Smearing bounds for an electron gas in two bands

Point charges Z fill space on a rigid background of charge density −3/(4πr_s³), with Coulomb forces, in Hartree units. We bound the ground-state energy per particle, ε, at r_s = 0.6, 1.5, 15 and 80.

Species | Fixed share | Z | Mass | Statistics
A | 0.4 | 1 | 1 | Fermi, six flavours
B | 0.6 | 1 | 2 | Fermi, eight flavours

Bounds are rounded outwards (lower ones down, upper ones up), and each species' trial energy is rounded up. Gaps come from the printed numbers.

Following Lieb and Narnhofer, smear each charge over a radius R, with a share Q(y) of it within yR. By Newton's theorem that lowers the repulsion, and with the self-energies Z²α/R added the electrostatic energy is positive. Here α = (1 + ∫₀¹Q²/y² dy)/2. The background costs ZβR²/(2r_s³) more, with β = ∫₀¹y² dQ. The best R = r_s∛(Zα/β) bounds the potential energy by −cZ^(5/3)/r_s, where c = (3/2)∛(α²β).

(a) The density ∝ y³(1 + 5y)(1 − y)² has Q = (84/13)y⁶ + (216/13)y⁷ − (567/13)y⁸ + (280/13)y⁹, so Q²/y² = (7056/169)y¹⁰ + (36288/169)y¹¹ − (48600/169)y¹² − (197904/169)y¹³ + (442449/169)y¹⁴ − (317520/169)y¹⁵ + (78400/169)y¹⁶. Then 2α = 1 + 7056/1859 + 3024/169 − 48600/2197 − 14136/169 + 147483/845 − 19845/169 + 78400/2873 = 2714913/2054195, and β = 63/13 + 168/13 − 2268/65 + 2520/143 = 357/715. So ∛(α/β) = 1.098 and c ≤ 0.9029.

(b) The density ∝ (1 + 5y)(1 − y)/y has Q = (6/7)y² + (16/7)y³ − (15/7)y⁴, so Q²/y² = (36/49)y² + (192/49)y³ + (76/49)y⁴ − (480/49)y⁵ + (225/49)y⁶. Then 2α = 1 + 12/49 + 48/49 + 76/245 − 80/49 + 225/343 = 2672/1715, and β = 3/7 + 48/35 − 10/7 = 13/35. So ∛(α/β) = 1.280 and c ≤ 0.9129.

(c) The density ∝ y²(1 + y)(1 − y⁶) has Q = (132/127)y⁵ + (110/127)y⁶ − (60/127)y¹¹ − (55/127)y¹², so Q²/y² = (17424/16129)y⁸ + (29040/16129)y⁹ + (12100/16129)y¹⁰ − (15840/16129)y¹⁴ − (27720/16129)y¹⁵ − (12100/16129)y¹⁶ + (3600/16129)y²⁰ + (6600/16129)y²¹ + (3025/16129)y²². Then 2α = 1 + 1936/16129 + 2904/16129 + 1100/16129 − 1056/16129 − 3465/32258 − 12100/274193 + 1200/112903 + 300/16129 + 3025/370967 = 104945807/88290146, and β = 660/889 + 165/254 − 660/1651 − 330/889 = 14355/23114. So ∛(α/β) = 0.9854 and c ≤ 0.9047.

The uniform ball has α = β = 3/5 and c = 9/10, the best of these. Ideal Fermi seas bound the kinetic energy by (0.4 × 0.28838 + 0.6 × 0.15597)/r_s² = 0.20893/r_s². From above, fermions take the best of a Fermi sea, a polarized one and a polarized determinant of Gaussians on a bcc lattice. The species are either mixed but independent, or apart in neutral domains, and the table has each one's energy per particle.

r_s | 0.6 | 1.5 | 15 | 80
ε ≥, (a) | −0.925 | −0.5091 | −0.05927 | −0.01126
ε ≥, (b) | −0.942 | −0.5158 | −0.05994 | −0.01138
ε ≥, (c) | −0.928 | −0.5103 | −0.05939 | −0.01128
ε ≥, uniform balls | −0.920 | −0.5072 | −0.05908 | −0.01122
A mixed | 0.411 (sea) | −0.0278 (sea) | −0.02771 (crystal) | −0.00692 (crystal)
B mixed | 0.028 (sea) | −0.0929 (sea) | −0.03621 (crystal) | −0.00829 (crystal)
ε ≤, mixed | 0.182 | −0.0668 | −0.03281 | −0.00774
A apart | 0.947 (sea) | 0.0244 (sea) | −0.03405 (crystal) | −0.00909 (crystal)
B apart | 0.128 (sea) | −0.0949 (sea) | −0.04149 (crystal) | −0.00971 (crystal)
ε ≤, apart | 0.456 | −0.0471 | −0.03851 | −0.00946
best gap/(0.9/r_s) | 73% | 73% | 34% | 16%